A negative trion: a lower bound from the local energy, built term by term

Particles 1, 2 and 3 move with masses 1, 1 and 10 and charges −1, −1 and 1, and their centre of mass is at rest. The distances of 1 and 2 from 3 are a and b, and from each other u. Throughout, ∇² stands for Σ∇ᵢ²/mᵢ and ∇f·∇g for Σ∇ᵢf·∇ᵢg/mᵢ, summed over the moving particles. E is the ground-state energy. In units with ħ = 1, in which the Coulomb energy of unit charges at unit distance is 1,
  H = −∇²/2 + V, with V = −1/a − 1/b + 1/u.
A large variational calculation gives E ≈ −0.47748 (computed), and the continuum starts at −5/11. The task is to prove a lower bound without a basis set.

The configurations are |a − b| ≤ u ≤ a + b. The cosines of the triangle's angles at 1, 2 and 3 are c₁ = (a² + u² − b²)/(2au), c₂ = (b² + u² − a²)/(2bu) and c = (a² + b² − u²)/(2ab). The lowest state is unique and has no nodes, so it is a function of a, b and u that is symmetric in a and b. With Δ = ∇²,
  |∇a|² = 11/10, |∇b|² = 11/10, |∇u|² = 2, ∇a·∇b = c/10, ∇a·∇u = c₁, ∇b·∇u = c₂, Δa = 11/(5a), Δb = 11/(5b), Δu = 4/u.

The local energy of φ = exp(−S) is
  W = Hφ/φ = V + ΔS/2 − |∇S|²/2.
For any state ψ of this form, integration by parts gives ⟨ψ|H − W|ψ⟩ = ∫|∇ψ − ψ∇φ/φ|²/2 ≥ 0, so E ≥ inf W (Barta's inequality). Here S must be finite inside the region. It may have cusps, but no kink across a surface, which would add a delta function to W. W is concave in the coefficients of S, so optimizing them is a convex problem with one constraint for each configuration, and only a few constraints are active. Adding a multiple of f to S changes W at the rate Δf/2 − ∇S·∇f. It can raise the best bound by at most its coefficient times the sum of these rates, weighted by the active constraints' Lagrange multipliers. Limits are for ε → 0⁺. Where W diverges, the constraint is that its leading coefficient is not negative, and the rates are those of that coefficient. The rates use the printed coefficients. Multipliers and optimized values are only computed. The multipliers add up to 1, apart from those where W diverges, and negligible ones are left out. “Proved” means that W ≥ the bound, with its denominators cleared, was verified rigorously for all configurations by Bernstein subdivision. Proved bounds are rounded down, and the gaps and their percentages come from the bounds and E as printed.

Start with S = α(a + b) + βu, for which
  W = (11α − 10)/(10a) + (11α − 10)/(10b) + (2β + 1)/u − 11α²/10 − β² − α²c/10 − αβc₁ − αβc₂.
With β = 0 and α = 0.91, E ≥ −1 is proved, which leaves a gap of 0.52 to the computed E.
At the optimum, the active constraints are:
  (1) a = 1/ε + 2, b = 2, u = 1/ε (particle 1 far away, in line on the same side of 3): W → −1.2α² − β² + 0.55α − 0.5, multiplier 1
  (2) a = 2 + ε, b = ε, u = 2 (particle 2 at 3, in line on the same side of 3): εW → 1.1α − 1, multiplier 1.5
Constraint (1) lies on a = 1/ε + b, u = 1/ε, where
  W → (11α − 10)/(10b) − 6α²/5 − β².

Each new term comes from a scan of simple ones, with constants sized from the variational wave function. Every candidate in turn is added, with all the coefficients roughly optimized, and one is picked by how much of the gap it closes, with a penalty for a long Δf. The other candidates shown are sampled afterwards, favouring those that gain, but leaving out any that beat it or nearly tie. Pairs of the candidates shown are tried too, though some may be skipped. A pair is kept only if it looks clearly better than those tried that include the term picked and have no tiny coefficient. The search also tries dropping a term that it added earlier, or changing any constant in it. These tries are reported only when they are adopted.

Round 1. About 110 candidates are tried for a term γf, including these:
  f = au/(a + b + u) + bu/(a + b + u), Δf = (20a³b − 10a³u + 40a²b² − 10a²bu + 10a²u² + 20ab³ − 10ab²u + 10au³ − 10b³u + 10b²u² + 10bu³ + u⁴)/(5abu(a + b + u)²).
  f = ln(100 + a² + b²), Δf = 2(3300 + 21a² + 21b² + u²)/(5(100 + a² + b²)²).
  f = ln(50 + (a − b)²), Δf = 22(a − b)/(5a(50 + (a − b)²)) − 22(a − b)/(5b(50 + (a − b)²)) + 2(11 − c)/(5(50 + (a − b)²)) + 4(a − b)²(c − 11)/(5(50 + (a − b)²)²).
  f = ln(10 + a) + ln(10 + b), Δf = 11/(5a(10 + a)) − 11/(10(10 + a)²) + 11/(5b(10 + b)) − 11/(10(10 + b)²).
  f = b²/(a + u) + a²/(b + u).
  f = a²/(3 + a) + b²/(3 + b), Δf = 33/(5(3 + a)) − 33a/(5(3 + a)²) + 11a²/(5(3 + a)³) + 33/(5(3 + b)) − 33b/(5(3 + b)²) + 11b²/(5(3 + b)³).
The rates are left out, because not all their weighted sums are reliable.
With all the coefficients optimized again:
  f | best γ | bound
  au/(a + b + u) + bu/(a + b + u) | no gain (meaning under about 1% of what is left to gain)
  ln(100 + a² + b²) | no gain
  ln(50 + (a − b)²) | no gain
  ln(10 + a) + ln(10 + b) | 13 | −0.61
  b²/(a + u) + a²/(b + u) | −0.12 | −0.70
  a²/(3 + a) + b²/(3 + b) | −0.91 | −0.70
Keep ln(10 + a) + ln(10 + b), so that S = α(a + b) + βu + γ(ln(10 + a) + ln(10 + b)).
With γ = 13, β = 0.01 and α = −0.3, E ≥ −0.613 is proved, which leaves a gap of 0.14.
At the optimum, the active constraints are:
  (1) a = 5.17, b = 0.73, u = 4.75 (51° apart as seen from 3): multiplier 0.75
  (2) a = 2.5, b = 1.5, u = 4 (in line on opposite sides of 3): multiplier 0.17
  (3) a = 1/ε + 0.8, b = 0.8, u = 1/ε + 1.6 (particle 1 far away, in line on opposite sides of 3): W → −α² − 2αβ − 5αγ/54 − β² − 5βγ/54 − 55γ²/11664 + 11α/8 + 715γ/5832 − 5/4, multiplier 0.08
Constraint (2) lies on a = 0.5u + 0.5ℓ, b = 0.5u − 0.5ℓ for some ℓ, where
  W = (2β + 1)/u + 11γ/(5(10 + 0.5u + 0.5ℓ)(u + ℓ)) − 11γ/(20(10 + 0.5u + 0.5ℓ)²) + 22γ/(5(20 + u − ℓ)(u − ℓ)) − 11γ/(5(20 + u − ℓ)²) + (11α − 10)/(5(u + ℓ)) + (11α − 10)/(5(u − ℓ)) − (α + β + 0.5γ/(10 + 0.5u + 0.5ℓ) + γ/(20 + u − ℓ))² − 3(γ/(10 + 0.5u + 0.5ℓ) − 2γ/(20 + u − ℓ))²/10.

Round 2. About 110 candidates are tried for a term δf, including these:
  f = ln(50 + (a − b)²).
  f = abu/(30 + a + b + u)³.
  f = b²/(10 + a + u)² + a²/(10 + b + u)².
  f = b²/(a + u) + a²/(b + u).
  f = abu/(10 + a + b + u)³.
With all the coefficients optimized again:
  f | rates at (1), (2), (3) | weighted sum | best δ | bound
  ln(50 + (a − b)²) | −0.11, 0.038, 0 | −0.076 | −0.75 | −0.580
  abu/(30 + a + b + u)³ | 0.00011, −0.000089, 0 | 0.000067 | 190 | −0.601
  b²/(10 + a + u)² + a²/(10 + b + u)² | −0.025, 0.0050, 0 | −0.018 | −4.5 | −0.570
  b²/(a + u) + a²/(b + u) | −1.2, 0.39, 1.1 | −0.75 | −0.15 | −0.566
  abu/(10 + a + b + u)³ | 0.00060, −0.00091, 0 | 0.00030 | 23 | −0.605
Keep b²/(a + u) + a²/(b + u), so that S = α(a + b) + βu + γ(ln(10 + a) + ln(10 + b)) + δ(b²/(a + u) + a²/(b + u)).
With δ = −0.15, γ = 4, β = −0.14 and α = 0.47, E ≥ −0.568 is proved, which leaves a gap of 0.091.
At the optimum, the active constraints are:
  (1) a = 4.65, b = 0.95, u = 4.62 (82° apart as seen from 3): multiplier 0.992
  (2) a = 0.15, b = 0.15, u = 0.3 (in line on opposite sides of 3): multiplier 0.008
Constraint (2) lies on a = 0.5u, b = 0.5u, where
  W = (198α + 90β + 154δ − 135)/(45u) + 22γ/(5u(10 + 0.5u)) − 11γ/(10(10 + 0.5u)²) − (α + β + δ/3 + γ/(10 + 0.5u))².

Round 3. About 110 candidates are tried for a term ηf, including these:
  f = au/(3 + a + u)² + bu/(3 + b + u)².
  f = ln(20 + (a − b)²), Δf = 22(a − b)/(5a(20 + (a − b)²)) − 22(a − b)/(5b(20 + (a − b)²)) + 2(11 − c)/(5(20 + (a − b)²)) + 4(a − b)²(c − 11)/(5(20 + (a − b)²)²).
  f = ln(5 + (a − b)²), Δf = 22(a − b)/(5a(5 + (a − b)²)) − 22(a − b)/(5b(5 + (a − b)²)) + 2(11 − c)/(5(5 + (a − b)²)) + 4(a − b)²(c − 11)/(5(5 + (a − b)²)²).
  f = u²/(5 + u), Δf = 12/(5 + u) − 12u/(5 + u)² + 4u²/(5 + u)³.
With all the coefficients optimized again:
  f | rates at (1), (2) | weighted sum | best η | bound
  au/(3 + a + u)² + bu/(3 + b + u)² | −0.014, 0.49 | −0.010 | −2.5 | −0.550
  ln(20 + (a − b)²) | −0.084, 0.12 | −0.082 | −0.37 | −0.545
  ln(5 + (a − b)²) | −0.23, 0.48 | −0.22 | −0.084 | −0.553
  u²/(5 + u) | 0.021, 0.92 | 0.028 | 0.25 | −0.560
Keep ln(20 + (a − b)²), so that S = α(a + b) + βu + γ(ln(10 + a) + ln(10 + b)) + δ(b²/(a + u) + a²/(b + u)) + η ln(20 + (a − b)²).
With η = −0.4, δ = −0.09, γ = 4, β = −0.08 and α = 0.43, E ≥ −0.547 is proved, which leaves a gap of 0.070.
At the optimum, the active constraints are:
  (1) a = 2.51, b = 0.93, u = 2.92 (107° apart as seen from 3): multiplier 0.73
  (2) a = 18.04, b = 1.04, u = 17 (in line on the same side of 3): multiplier 0.27

Round 4. About 110 candidates are tried for a term ζf, including these:
  f = abu/(3 + a + b + u)³.
  f = ln(100 + u²), Δf = 12/(100 + u²) − 8u²/(100 + u²)².
  f = ln(100 + a² + u²) + ln(100 + b² + u²), Δf = 93/(5(100 + a² + u²)) − 22a²/(5(100 + a² + u²)²) − 8u²/(100 + a² + u²)² − 8auc₁/(100 + a² + u²)² + 93/(5(100 + b² + u²)) − 22b²/(5(100 + b² + u²)²) − 8u²/(100 + b² + u²)² − 8buc₂/(100 + b² + u²)².
  f = (a − b)²/(2 + u)², Δf = 22(a − b)/(5a(2 + u)²) − 22(a − b)/(5b(2 + u)²) + 2(11 − c)/(5(2 + u)²) − 8(a − b)²/(u(2 + u)³) + 8(a − b)(c₂ − c₁)/(2 + u)³ + 12(a − b)²/(2 + u)⁴.
  f = a²/(10 + a + b + u) + b²/(10 + a + b + u).
  f = au/(3 + a + u)² + bu/(3 + b + u)².
With all the coefficients optimized again:
  f | rates at (1), (2) | weighted sum | best ζ | bound
  abu/(3 + a + b + u)³ | −0.0017, −0.00026 | −0.0013 | −20 | −0.529
  ln(100 + u²) | 0.00060, 0.056 | 0.016 | 0.72 | −0.539
  ln(100 + a² + u²) + ln(100 + b² + u²) | 0.016, 0.068 | 0.030 | 0.42 | −0.536
  (a − b)²/(2 + u)² | 0.056, −0.099 | 0.014 | 0.21 | −0.543
  a²/(10 + a + b + u) + b²/(10 + a + b + u) | 0.090, −0.35 | −0.029 | −0.31 | −0.540
  au/(3 + a + u)² + bu/(3 + b + u)² | −0.020, −0.0025 | −0.015 | −2.8 | −0.517
Keep au/(3 + a + u)² + bu/(3 + b + u)², so that S = α(a + b) + βu + γ(ln(10 + a) + ln(10 + b)) + δ(b²/(a + u) + a²/(b + u)) + η ln(20 + (a − b)²) + ζ(au/(3 + a + u)² + bu/(3 + b + u)²).
With ζ = −2.8, η = −0.5, δ = −0.09, γ = 9, β = −0.093 and α = 0.083, E ≥ −0.52 is proved, which leaves a gap of 0.043.
At the optimum, the active constraints are:
  (1) a = 9.89, b = 1.22, u = 9.23 (54° apart as seen from 3): multiplier 0.55
  (2) a = 2.28, b = 2.26, u = 4 (124° apart as seen from 3): multiplier 0.28
  (3) a = 1/ε + 1.5, b = 1.5, u = 1/ε + 3 (particle 1 far away, in line on opposite sides of 3): multiplier 0.1
  (4) a = 1.185, b = 0.215, u = 1.4 (in line on opposite sides of 3): multiplier 0.07
Constraint (3) lies on a = 1/ε + 0.5ℓ, b = 0.5ℓ, u = 1/ε + ℓ for some ℓ, where
  W → (11α − 11δ − 10)/(5ℓ) + 11γ/(5ℓ(10 + 0.5ℓ)) − 11γ/(20(10 + 0.5ℓ)²) − (α + β − 0.5δ + 0.5γ/(10 + 0.5ℓ))² − 3(3δ − γ/(10 + 0.5ℓ))²/10.

Round 5. About 15 candidates are tried for a term κf, including these:
  f = b/(3 + a + u) + a/(3 + b + u).
  f = ln(0.3 + a + b − u), Δf = 11/(5a(0.3 + a + b − u)) + 11/(5b(0.3 + a + b − u)) − 4/(u(0.3 + a + b − u)) − (21 + c − 10c₁ − 10c₂)/(5(0.3 + a + b − u)²).
  f = ln(3 + a + b + u), Δf = 11/(5a(3 + a + b + u)) + 11/(5b(3 + a + b + u)) + 4/(u(3 + a + b + u)) − (21 + c + 10c₁ + 10c₂)/(5(3 + a + b + u)²).
  f = au/(3 + a + u) + bu/(3 + b + u).
  f = (a − u)/(3 + a + u) + (b − u)/(3 + b + u).
  f = u², Δf = 12. It makes ε²W → −4κ² at a = 1/ε + 2, b = 2, u = 1/ε, so κ = 0.
With all the coefficients optimized again:
  f | rates at (1), (2), (3), (4) | weighted sum | best κ | bound
  b/(3 + a + u) + a/(3 + b + u) | −0.036, 0.011, 0, 0.61 | 0.026 | 0.59 | −0.509
  ln(0.3 + a + b − u) | −0.72, −0.14, 2.4, 15 | 0.85 | 0.0068 | −0.515
  ln(3 + a + b + u) | −0.0019, −0.10, 0, 0.72 | 0.021 | 0.24 | −0.515
  au/(3 + a + u) + bu/(3 + b + u) | −0.095, −0.30, −0.49, 1.4 | −0.087 | −0.15 | −0.509
  (a − u)/(3 + a + u) + (b − u)/(3 + b + u) | −0.060, 0.054, 0, 1.2 | 0.066 | 0.25 | −0.507
Keep (a − u)/(3 + a + u) + (b − u)/(3 + b + u), so that S = α(a + b) + βu + γ(ln(10 + a) + ln(10 + b)) + δ(b²/(a + u) + a²/(b + u)) + η ln(20 + (a − b)²) + ζ(au/(3 + a + u)² + bu/(3 + b + u)²) + κ((a − u)/(3 + a + u) + (b − u)/(3 + b + u)).
With κ = 0.25, ζ = −2.8, η = −0.6, δ = −0.08, γ = 7.5, β = −0.06 and α = 0.16, E ≥ −0.508 is proved, which leaves a gap of 0.031.

In all, S = 0.16(a + b) − 0.06u + 7.5(ln(10 + a) + ln(10 + b)) − 0.08(b²/(a + u) + a²/(b + u)) − 0.6 ln(20 + (a − b)²) − 2.8(au/(3 + a + u)² + bu/(3 + b + u)²) + 0.25((a − u)/(3 + a + u) + (b − u)/(3 + b + u))
gives E ≥ −0.508. The gap is 5.8% of the first one, and 130% of the binding energy. Optimized, all the terms give −0.507, and leaving out one that was added earlier would give:
  without ln(10 + a) + ln(10 + b): −0.654
  without b²/(a + u) + a²/(b + u): −0.557
  without ln(20 + (a − b)²): −0.547
  without au/(3 + a + u)² + bu/(3 + b + u)²: −0.540